Certified correlations of a spin-(½, 1, ½) Heisenberg strip with three sites, two squares and one hexagon per cell

Each cell n ∈ ℤ has spins aₙ, bₙ and cₙ of lengths ½, 1 and ½ (ħ = 1), and

H = Σₙ [aₙ·bₙ + aₙ·cₙ + cₙ·aₙ₊₂ + aₙ·aₙ₊₁ + bₙ·bₙ₊₁].

Bound the mean of O = bₙ·cₙ, averaged over n, in every ground state, and then other correlations.

Bounds, including those on probabilities, are rounded outwards (lower ones down, upper ones up). Widths and probabilities come from the printed bounds.

The spectrum of O runs from −1 to 0.5. A matrix-product state of bond dimension χ = 48 has energy at most U = −2.8892 per cell. A ground state of H is a trial state for H + tΣₙO, so if that operator's energy is at least L(t), then t⟨O⟩ ≥ L(t) − U.

For t = 1, that operator is the sum of the translates of

K = 0.9 a₂·b₂ + 0.1 a₃·b₃ + a₂·c₂ + c₁·a₃ + a₂·a₃ + 0.5 b₁·b₂ + 0.5 b₂·b₃ + 0.15 b₁·c₁ + 0.85 b₂·c₂.

The lowest sectors of K begin at −2.738 for total spin 0, −3.208 for 1 and −3.211 for 2. So ⟨O⟩ ≥ (−3.211 + 2.8892)/1 ≥ −0.322.

Averaged over translations, any state's density matrix on the consecutive sites b₁, c₁, a₂, b₂, c₂, a₃, b₃, c₃, a₄ (written b₁…a₄) has equal marginals on its first and last six spins. Minimizing the energy over all such matrices, at round values of t picked with hindsight from the optimization below, gives:

t | L(t) | ⟨O⟩
−50 | −27.867 | ≤ 0.500
−20 | −12.876 | ≤ 0.500
−10 | −7.888 | ≤ 0.500
0.2 | −2.9360 | ≥ −0.234
0.5 | −2.848 | ≥ 0.082
1 | −2.958 | ≥ −0.069

With t optimized for each side, and shown rounded, the interval closes as follows. Each row rests on separate certificates, which are not printed. At infinite t, H drops out, which leaves a bound on O alone, such as an end of its spectrum. Widths are fractions of the operator's spectral range.

best cluster tried of each length, by L(0) | L(0) | best t (lower, upper) | ⟨O⟩ | width | time
b₁…a₃ | −3.795 | 1.54, −∞ | −0.667 to 0.5 | 78% | 0.1 s
b₁…b₃ | −3.336 | 1.009, −∞ | −0.308 to 0.5 | 54% | 0.2 s
b₁…c₃ | −3.087 | 0.59, −∞ | −0.067 to 0.5 | 38% | 0.4 s
b₁…a₄ | −3.014 | 0.558, −19 | 0.087 to 0.5 | 28% | 2 s

Without any U, b₁…a₄ allows −1 to 0.5; with U = −2.24999 (χ = 1), −0.677 to 0.5; with U = −2.606 (χ = 2), −0.336 to 0.5; with U = −2.779 (χ = 4), −0.095 to 0.5; with U = −2.855 (χ = 8), 0.028 to 0.5.

The same method bounds other means. The last two columns, from the density matrix that gives L(0) and from the trial state, are uncertified.

operator | spectral range | proved on b₁…a₄ | width | at L(0) | trial state
aₙ·bₙ | 1.5 | −0.803 to −0.266 | 36% | −0.578 | −0.597
aₙ·cₙ | 1 | −0.588 to −0.162 | 43% | −0.384 | −0.358
cₙ·aₙ₊₂ | 1 | −0.586 to −0.168 | 42% | −0.386 | −0.357
aₙ·aₙ₊₁ | 1 | −0.401 to −0.098 | 30% | −0.279 | −0.273
bₙ·bₙ₊₁ | 3 | −1.481 to −1.211 | 9.0% | −1.387 | −1.304
bₙ·cₙ | 1.5 | 0.087 to 0.5 | 28% | 0.409 | 0.420
cₙ·aₙ₊₁ | 1 | 0.066 to 0.25 | 18% | 0.236 | 0.226
bₙ·aₙ₊₁ | 1.5 | 0.181 to 0.497 | 21% | 0.414 | 0.424
cₙ·bₙ₊₁ | 1.5 | −0.736 to −0.111 | 42% | −0.467 | −0.451

These averages over n have consequences. The spins aₙ and bₙ add up to ½ with mean probability 51.0 to 86.9%. The spins bₙ and bₙ₊₁ are entangled for at least some n, as −1.211 < −1, the limit for separable states.